Exactly solvable pieces for the mixed-spin (3/2, 1/2) Heisenberg model on the two-sublattice simple cubic lattice

Spins 3/2 (A sites) and 1/2 (B sites) sit on the infinite simple cubic lattice. Its 3D cell has two sites (A, B), and B(0,1,0) is B shifted by (0,1,0) cells. Each cell's six bonds are equivalent, with J = 1: A–B, A–B(0,1,0), A–B(0,0,−1), A–B(−1,1,0), A–B(−1,0,−1), A–B(−1,1,−1).
H = Σ J Sᵢ·Sⱼ counts each bond once, with ħ = 1. Bound the ground-state energy per site, e.

Decimal bounds are rounded outwards (lower ones down, upper ones up). Gaps and percentages come from the printed numbers.

Let c be the mean of ⟨S·S⟩ over the bonds. There are 3 bonds per site, so e = 3c. An operator inequality on a small piece, averaged over its symmetry copies, constrains c in any state. Minimizing e under such constraints gives a lower bound. A piece's sites are numbered as listed, and a sum of spins shares its letter with its quantum number.

Single bonds allow −5/4 ≤ c ≤ 3/4 for spins 1/2 and 3/2, so e ≥ −15/4, with the optimum c = −5/4.

Stars.
(a) On the six-arm star {B, A, A(0,−1,0), A(0,0,1), A(1,−1,0), A(1,0,1), A(1,−1,1)}, K = S₂+…+S₇ and T = S₁+K give S₁·K = (1/2)T(T+1) − (1/2)K(K+1) − 3/8, with minimum −5 at (K, T) = (9, 17/2) (next −9/2 at (8, 15/2), then −4 at (7, 13/2)). Its six bonds give 6c ≥ −5, which the last optimum's −15/2 violates.
By (a), e = (1/2)(6c) ≥ −5/2, now at c = −5/6.

Complete multipartite pieces.
(b) On the square {B(0,1,0), B(0,0,−1), A, A(1,0,0)} (opposite corners first), K = S₁+S₂, L = S₃+S₄ and T = K+L give K·L = (1/2)T(T+1) − (1/2)L(L+1) − (1/2)K(K+1), with minimum −4 at (K, L, T) = (1, 3, 2) (next −3 at (1, 2, 1)). Its four bonds give 4c ≥ −4, which the last optimum's −10/3 satisfies.
They gain nothing, as c = −5/6 still satisfies the one inequality kept for these pieces.

Trial states give upper bounds.
Put B down and A up in every cell. Then 6 of 6 bonds are antiparallel, so c = −3/4 and e ≤ −9/4 = −2.25.
On each antiparallel bond, with i up and j down, now apply exp(−2iθ SˣᵢSʸⱼ), and write s = sin θ, u = cos θ. These gates commute, and a partner of spin S shortens a site's mean spin by u^(2S). Summing 2S over a site's partners gives m = 6 (A) and 18 (B). With g = uᵐ⁻¹, a gated bond's ⟨S·S⟩ is multiplied by gᵢgⱼ + s(gᵢ + gⱼ):
  c = −(3/4)u²² − (3/4)su⁵ − (3/4)su¹⁷
At s = 0.09, c ≈ −0.81495 and e ≤ −2.4448.

Each row keeps the pieces above it, except in the last column. Gaps run from the exact fractions above to the −2.4448 of the gated state, relative to its magnitude.
pieces added | inequalities kept for these pieces (the strongest for each left side) | e ≥ | gap | e ≥ from these and single bonds
single bonds | 2 | −3.7500 | 53% | −3.7500
stars | 1 | −2.5000 | 2.3% | −2.5000
complete multipartite pieces | 1 | −2.5000 | 2.3% | −3.0000
The last column also rests on:
  for complete multipartite pieces, e = (3/4)(4c) ≥ −3

So −2.5000 ≤ e ≤ −2.4448.